A lower bound worked in full for NaSeH, (4e, 4o)

The model geometry is Cs, with these bond lengths in Å: Na–Se 2.60; Se–H 1.48. Angle: H–Se–Na 89°. H is the Coulomb Hamiltonian of 4 electrons in the 4 natural orbitals of a ¹A′ CASSCF/cc-pVTZ solution, with 21 inner orbitals (16 a′, 5 a″) kept full.

Orbitals (Cs labels; main atomic weights; outer means beyond the valence shells):
1 (a″): Se 4pπ
2 (a′): on Se; Se 4p 87%
3 (a′), 4 (a″): outer Se d

With E_pq = Σ_σ a†_pσ a_qσ, and leaving out the constant energy of the nuclei and inner orbitals, H = Σ h_pq E_pq + ½ Σ (pq|rs)(E_pq E_rs − δ_qr E_ps). The integrals below, rounded to whole millihartrees (mEh), define this finite model, whose lower bounds say nothing about the continuum. Those not related to them by permutation symmetry are zero.
h₁₁ = −1332, h₂₂ = −1377, h₃₃ = −805, h₄₄ = −801, h₁₄ = −102, h₂₃ = −117
(11|11) = 389, (22|22) = 401, (33|33) = 378, (44|44) = 374, (11|22) = 348, (11|33) = 350, (11|44) = 362, (22|33) = 378, (22|44) = 368, (33|44) = 354
(12|12) = 25, (13|13) = 39, (14|14) = 64, (23|23) = 82, (24|24) = 63, (34|34) = 12
(11|14) = 26, (11|23) = 21, (12|13) = −9, (12|24) = 20, (12|34) = 7, (13|24) = −22, (13|34) = 2, (14|22) = 48, (14|23) = 46, (14|33) = 33, (14|44) = 36, (22|23) = 66, (23|33) = 51, (23|44) = 38, (24|34) = 5

Enclose its lowest singlet energy E by a trial state and a certificate short enough to check.

Energy bounds are rounded outwards (lower ones down, upper ones up), and floors on eigenvalues and the certificate's constant are rounded down. Gaps come from the printed energies.

The determinant Φ with occupations |2200⟩ has E₀ = 2h₁₁ + 2h₂₂ + (11|11) + (22|22) + 4(11|22) − 2(12|12) = −3286. These orthogonal functions have its spin:
E₃₂E₄₁Φ, with squared norm 4 and coupling to Φ −2(13|24) + 4(14|23) = 228
E₃₂²Φ/2, with coupling to Φ (23|23) = 82, lies −2h₂₂ + 2h₃₃ − (22|22) + (33|33) − 4(11|22) + 4(11|33) + 2(12|12) − 2(13|13) = 1101 above it
E₄₂²Φ/2, with coupling to Φ (24|24) = 63
E₄₁²Φ/2, with coupling to Φ (14|14) = 64
E₃₁²Φ/2, with coupling to Φ (13|13) = 39
On Φ and these, H − E₀ has the lower triangle [0; 228, 4830; 82, 170, 1101; 63, 30, 12, 1103; 64, 170, 0, 25, 1051; 39, 30, 25, 0, 12, 1049]. The coefficients 1, −0.04, −0.07, −0.05, −0.05, −0.03 give E ≤ −3286 − 23.134/1.0172 ≤ −3308.74. Full CI, which is numerically exact, gives E ≤ −3309.735, so the correlation energy E₀ − E is 23.735 mEh.

On 4 electrons, H is a sum over pairs of K = (h + h′)/3 + v, where h and h′ act on the pair's two electrons and v is their repulsion. A singlet has on average 3 singlet and 3 triplet pairs. Each costs at least K's lowest eigenvalue for its spin (the D condition). The normalized pair 11 has 2×(−1332)/3 + 389 = −499.0, and 12 has (−1332 − 1377)/3 + 348 ± 25. Here are K's blocks, as rounded lower triangles, each with a floor on its eigenvalues that was proved by exact elimination.
Singlet 11, 14, 22, 23, 33, 44: [−499.0; −11.3, −285.0; 25.0, 28.3, −517.0; −12.7, −15.0, 38.2, −267.3; 39.0, 2.8, 82.0, 17.0, −158.7; 64.0, 2.8, 63.0, 7.1, 12.0, −160.0] ≥ −553.3
Singlet 12, 13, 24, 34: [−530.0; −27.0, −323.3; 34.0, 53.0, −295.0; 24.0, 1.0, 4.0, −169.3] ≥ −541.9
Triplet 12, 13, 24, 34: [−580.0; −9.0, −401.3; 6.0, −39.0, −421.0; −68.0, 3.0, −6.0, −193.3] ≥ −592.1
Triplet 14, 23: [−413.0; 29.0, −431.3] ≥ −452.6
So E ≥ −3×553.3 − 3×592.1 = −3436.2, a gap of 533% of the correlation energy.

Holes give the Q condition. The full shell has the Fock elements F₁₁ = −1332 + 389 + 2×348 − 25 + 2×350 − 39 + 2×362 − 64 = 1049, F₂₂ = −1377 + 401 + 2×348 − 25 + 2×378 − 82 + 2×368 − 63 = 1042, F₃₃ = −805 + 378 + 2×350 − 39 + 2×378 − 82 + 2×354 − 12 = 1604, F₄₄ = −801 + 374 + 2×362 − 64 + 2×368 − 63 + 2×354 − 12 = 1602, F₁₄ = 100 and F₂₃ = 122, and the energy tr(h + F) = 982. Its 4 holes have −F for h and the same repulsion, and form 3 singlet and 3 triplet pairs.
Singlet 11, 14, 22, 23, 33, 44: [−310.3; −10.4, −457.7; 25.0, 28.3, −293.7; −12.7, −15.0, 35.8, −422.0; 39.0, 2.8, 82.0, 14.6, −691.3; 64.0, 3.8, 63.0, 7.1, 12.0, −694.0] ≥ −716.9
Singlet 12, 13, 24, 34: [−324.0; −28.7, −495.3; 34.7, 53.0, −450.3; 24.0, 1.7, 2.3, −702.7] ≥ −704.3
Triplet 12, 13, 24, 34: [−374.0; −10.7, −573.3; 5.3, −39.0, −576.3; −68.0, 2.3, −7.7, −726.7] ≥ −739.7
Triplet 14, 23: [−585.7; 29.0, −586.0] ≥ −614.9
So E ≥ 982 − 3×716.9 − 3×739.7 = −3387.8, a gap of 329%.

Subtracting squares first does better. Let γ_pq = ⟨E_pq⟩ and Γ_pq,rs = Σ_στ ⟨a†_pσ a†_qτ a_sτ a_rσ⟩ = Γ_qp,sr = Γ_rs,pq in a real state, so that ⟨H⟩ = Σ h_pq γ_pq + ½ Σ (pr|qs) Γ_pq,rs. ‖B‖² is ⟨B†B⟩ summed over any spin components, P†_pq = a†_p↑a†_q↓ + a†_q↑a†_p↓ (one term if p = q), and σ_pq = a†_p σ a_q with Pauli's matrices.
s₁ = ‖P†₁₃ − 0.91P†₂₄ − 0.57P†₁₂‖² = 4.306 − 1.3249γ₁₁ − 1.153γ₂₂ − γ₃₃ − 0.8281γ₄₄ − 1.0374γ₁₄ + 1.14γ₂₃ + 0.3249Γ₁₂,₁₂ + 0.3249Γ₁₂,₂₁ + Γ₁₃,₁₃ + Γ₁₃,₃₁ + 0.8281Γ₂₄,₂₄ + 0.8281Γ₂₄,₄₂ − 1.14Γ₁₂,₁₃ + 1.0374Γ₁₂,₂₄ − 1.14Γ₁₂,₃₁ + 1.0374Γ₁₂,₄₂ − 1.82Γ₁₃,₂₄ − 1.82Γ₁₃,₄₂
s₂ = ‖E₂₃ + 0.92E₁₄ + 0.16E₃₂ + 0.13E₄₁‖² = 0.0169γ₁₁ + 0.0256γ₂₂ + γ₃₃ + 0.8464γ₄₄ + 0.8633Γ₁₄,₄₁ + 1.0256Γ₂₃,₃₂ + 0.2392Γ₁₁,₄₄ + 0.5544Γ₁₂,₄₃ + 1.8816Γ₁₃,₄₂ + 0.32Γ₂₂,₃₃
s₃ = ‖P†₂₃ + 0.86P†₁₄ + 0.82P†₂₂ − 0.11P†₁₁‖² = 4.1637 − 0.7517γ₁₁ − 1.6724γ₂₂ − γ₃₃ − 0.7396γ₄₄ + 0.1892γ₁₄ − 1.64γ₂₃ + 0.00605Γ₁₁,₁₁ + 0.7396Γ₁₄,₁₄ + 0.7396Γ₁₄,₄₁ + 0.3362Γ₂₂,₂₂ + Γ₂₃,₂₃ + Γ₂₃,₃₂ − 0.1892Γ₁₁,₁₄ − 0.0902Γ₁₁,₂₂ − 0.22Γ₁₁,₂₃ + 1.4104Γ₁₄,₂₂ + 1.72Γ₁₄,₂₃ + 1.72Γ₁₄,₃₂ + 1.64Γ₂₂,₂₃
s₄ = ‖P†₁₁ + 0.68P†₂₂ + 0.08P†₃₃ + 0.08P†₄₄‖² = 1.4752 − γ₁₁ − 0.4624γ₂₂ − 0.0064γ₃₃ − 0.0064γ₄₄ + 0.5Γ₁₁,₁₁ + 0.2312Γ₂₂,₂₂ + 0.0032Γ₃₃,₃₃ + 0.0032Γ₄₄,₄₄ + 0.68Γ₁₁,₂₂ + 0.08Γ₁₁,₃₃ + 0.08Γ₁₁,₄₄ + 0.0544Γ₂₂,₃₃ + 0.0544Γ₂₂,₄₄ + 0.0064Γ₃₃,₄₄
s₅ = ‖E₄₃ − 0.89E₃₄ + 0.82E₁₂ − 0.81E₂₁‖² = 0.6561γ₁₁ + 0.6724γ₂₂ + γ₃₃ + 0.7921γ₄₄ + 1.3285Γ₁₂,₂₁ + 1.7921Γ₃₄,₄₃ − 1.3284Γ₁₁,₂₂ + 3.0818Γ₁₃,₂₄ − 3.0796Γ₁₄,₂₃ − 1.78Γ₃₃,₄₄
s₆ = ‖E₂₄ − 0.63E₁₃ + 0.1E₄₂ − 0.09E₃₁‖² = 0.0081γ₁₁ + 0.01γ₂₂ + 0.3969γ₃₃ + γ₄₄ + 0.405Γ₁₃,₃₁ + 1.01Γ₂₄,₄₂ + 0.1134Γ₁₁,₃₃ − 0.306Γ₁₂,₃₄ − 1.278Γ₁₄,₃₂ + 0.2Γ₂₂,₄₄
s₇ = ‖E₁₂ − 0.61E₂₁ + 0.46E₁₃‖² = 0.3721γ₁₁ + γ₂₂ + 0.2116γ₃₃ + 0.92γ₂₃ + 1.3721Γ₁₂,₂₁ + 0.2116Γ₁₃,₃₁ − 1.22Γ₁₁,₂₂ − 0.5612Γ₁₁,₂₃ + 0.92Γ₁₂,₃₁
s₈ = ‖σ₂₄ − 0.6σ₁₃ − 0.03σ₄₂ − 0.02σ₃₁‖² = 0.0012γ₁₁ + 0.0027γ₂₂ + 1.08γ₃₃ + 3γ₄₄ − 0.7208Γ₁₃,₁₃ − 0.3604Γ₁₃,₃₁ − 2.0018Γ₂₄,₂₄ − 1.0009Γ₂₄,₄₂ − 0.072Γ₁₁,₃₃ + 0.004Γ₁₂,₃₄ + 0.008Γ₁₂,₄₃ + 2.3976Γ₁₄,₂₃ + 1.1988Γ₁₄,₃₂ + 0.18Γ₂₂,₄₄
s₉ = ‖P†₁₁ + 0.3P†₂₃ − 0.24P†₂₂‖² = 1.2376 − γ₁₁ − 0.1476γ₂₂ − 0.09γ₃₃ + 0.144γ₂₃ + 0.5Γ₁₁,₁₁ + 0.0288Γ₂₂,₂₂ + 0.09Γ₂₃,₂₃ + 0.09Γ₂₃,₃₂ − 0.24Γ₁₁,₂₂ + 0.6Γ₁₁,₂₃ − 0.144Γ₂₂,₂₃
s₁₀ = ‖E₁₃ + 0.63E₂₄ − 0.04E₄₂ − 0.01E₃₁‖² = 0.0001γ₁₁ + 0.0016γ₂₂ + γ₃₃ + 0.3969γ₄₄ + 1.0001Γ₁₃,₃₁ + 0.3985Γ₂₄,₄₂ − 0.02Γ₁₁,₃₃ − 0.0926Γ₁₂,₃₄ + 1.2608Γ₁₄,₃₂ − 0.0504Γ₂₂,₄₄

In ⟨H⟩ − 38.6s₁ − 160s₂ − 28s₃ − 204s₄ − 58s₅ − 144s₆ − 28s₇ − 55.2s₈ − 4.7s₉ − 6s₁₀, these coefficients change:
constant: −4.306×38.6 − 4.1637×28 − 1.4752×204 − 1.2376×4.7 ≥ −589.56
γ₁₁: −1332 + 1.3249×38.6 − 0.0169×160 + 0.7517×28 + 204 − 0.6561×58 − 0.0081×144 − 0.3721×28 − 0.0012×55.2 + 4.7 − 0.0001×6 ≈ −1103.52
γ₂₂: −1377 + 1.153×38.6 − 0.0256×160 + 1.6724×28 + 0.4624×204 − 0.6724×58 − 0.01×144 − 28 − 0.0027×55.2 + 0.1476×4.7 − 0.0016×6 ≈ −1263.34
γ₃₃: −805 + 38.6 − 160 + 28 + 0.0064×204 − 58 − 0.3969×144 − 0.2116×28 − 1.08×55.2 + 0.09×4.7 − 6 ≈ −1083.37
γ₄₄: −801 + 0.8281×38.6 − 0.8464×160 + 0.7396×28 + 0.0064×204 − 0.7921×58 − 144 − 3×55.2 − 0.3969×6 ≈ −1240.37
γ₁₄: −204 + 1.0374×38.6 − 0.1892×28 ≈ −169.25
γ₂₃: −234 − 1.14×38.6 + 1.64×28 − 0.92×28 − 0.144×4.7 ≈ −258.52
Γ₁₁,₁₁: 194.5 − 0.00605×28 − 0.5×204 − 0.5×4.7 ≈ 89.98
Γ₁₂,₁₂: 348 − 0.3249×38.6 ≈ 335.46
Γ₁₂,₂₁: 25 − 0.3249×38.6 − 1.3285×58 − 1.3721×28 ≈ −103.01
Γ₁₃,₁₃: 350 − 38.6 + 0.7208×55.2 ≈ 351.19
Γ₁₃,₃₁: 39 − 38.6 − 0.405×144 − 0.2116×28 + 0.3604×55.2 − 1.0001×6 ≈ −49.95
Γ₁₄,₁₄: 362 − 0.7396×28 ≈ 341.29
Γ₁₄,₄₁: 64 − 0.8633×160 − 0.7396×28 ≈ −94.84
Γ₂₂,₂₂: 200.5 − 0.3362×28 − 0.2312×204 − 0.0288×4.7 ≈ 143.79
Γ₂₃,₂₃: 378 − 28 − 0.09×4.7 ≈ 349.58
Γ₂₃,₃₂: 82 − 1.0256×160 − 28 − 0.09×4.7 ≈ −110.52
Γ₂₄,₂₄: 368 − 0.8281×38.6 + 2.0018×55.2 ≈ 446.53
Γ₂₄,₄₂: 63 − 0.8281×38.6 − 1.01×144 + 1.0009×55.2 − 0.3985×6 ≈ −61.55
Γ₃₃,₃₃: 189 − 0.0032×204 ≈ 188.35
Γ₃₄,₄₃: 12 − 1.7921×58 ≈ −91.94
Γ₄₄,₄₄: 187 − 0.0032×204 ≈ 186.35
Γ₁₁,₁₄: 52 + 0.1892×28 ≈ 57.3
Γ₁₁,₂₂: 25 + 0.0902×28 − 0.68×204 + 1.3284×58 + 1.22×28 + 0.24×4.7 ≈ 1.14
Γ₁₁,₂₃: −18 + 0.22×28 + 0.5612×28 − 0.6×4.7 ≈ 1.05
Γ₁₁,₃₃: 39 − 0.08×204 − 0.1134×144 + 0.072×55.2 + 0.02×6 ≈ 10.44
Γ₁₁,₄₄: 64 − 0.2392×160 − 0.08×204 ≈ 9.41
Γ₁₂,₁₃: 42 + 1.14×38.6 ≈ 86
Γ₁₂,₂₄: 40 − 1.0374×38.6 ≈ −0.04
Γ₁₂,₃₁: −18 + 1.14×38.6 − 0.92×28 ≈ 0.24
Γ₁₂,₃₄: −44 + 0.306×144 − 0.004×55.2 + 0.0926×6 ≈ 0.4
Γ₁₂,₄₂: 96 − 1.0374×38.6 ≈ 55.96
Γ₁₂,₄₃: 92 − 0.5544×160 − 0.008×55.2 ≈ 2.85
Γ₁₃,₂₄: 14 + 1.82×38.6 − 3.0818×58 ≈ −94.49
Γ₁₃,₄₂: 92 + 1.82×38.6 − 1.8816×160 ≈ −138.8
Γ₁₄,₂₂: 40 − 1.4104×28 ≈ 0.51
Γ₁₄,₂₃: 14 − 1.72×28 + 3.0796×58 − 2.3976×55.2 ≈ 12.11
Γ₁₄,₃₂: −44 − 1.72×28 + 1.278×144 − 1.1988×55.2 − 1.2608×6 ≈ 18.13
Γ₂₂,₂₃: 132 − 1.64×28 + 0.144×4.7 ≈ 86.76
Γ₂₂,₃₃: 82 − 0.32×160 − 0.0544×204 ≈ 19.7
Γ₂₂,₄₄: 63 − 0.0544×204 − 0.2×144 − 0.18×55.2 + 0.0504×6 ≈ 13.47
Γ₃₃,₄₄: 12 − 0.0064×204 + 1.78×58 ≈ 113.93
Sharing each, unrounded, among its equal moments gives new integrals, and a new K.
Singlet 11, 14, 22, 23, 33, 44: [−555.72; 0.62, −534.84; 1.14, 0.36, −554.65; 0.75, 15.12, 0.41, −543.18; 10.44, 2.83, 19.70, 11.19, −345.55; 9.41, 11.02, 13.47, 7.07, 113.93, −454.22] ≥ −556.77
Singlet 12, 13, 24, 34: [−556.51; 0.04, −427.73; −0.25, −116.65, −449.58; 1.63, 6.79, −0.09, −512.52] ≥ −556.78
Triplet 12, 13, 24, 34: [−350.48; −0.21, −327.82; 0.21, 22.16, −326.49; −1.23, −2.79, −10.09, −328.64] ≥ −350.59
Triplet 14, 23: [−345.17; −3.01, −322.14] ≥ −345.56
So E ≥ −589.56 − 3×556.78 − 3×350.59 = −3311.67, a gap of 8.2%, and with the short trial state −3311.67 ≤ E ≤ −3308.74.

What each square buys, with the weights optimized afresh each time:
square | E ≥ with those up to it | E ≥ with all but it
s₁ | −3417.4 | −3343.3
s₂ | −3405.8 | −3364.4
s₃ | −3386.3 | −3328.0
s₄ | −3372.5 | −3377.0
s₅ | −3343.4 | −3338.2
s₆ | −3332.6 | −3342.1
s₇ | −3319.3 | −3327.0
s₈ | −3312.4 | −3319.0
s₉ | −3311.4 | −3312.2
s₁₀ | −3311.2 | −3311.4

A semidefinite program over all squares of aa, a†a† and a†a (DQG) certifies −3310.123 (a gap of 1.6%, in 0.02 s). Adding T1 and T2′, the sums of two squares of cubic operators whose three-electron terms cancel, gives −3309.739 (a gap of 0.017%, in 0.04 s).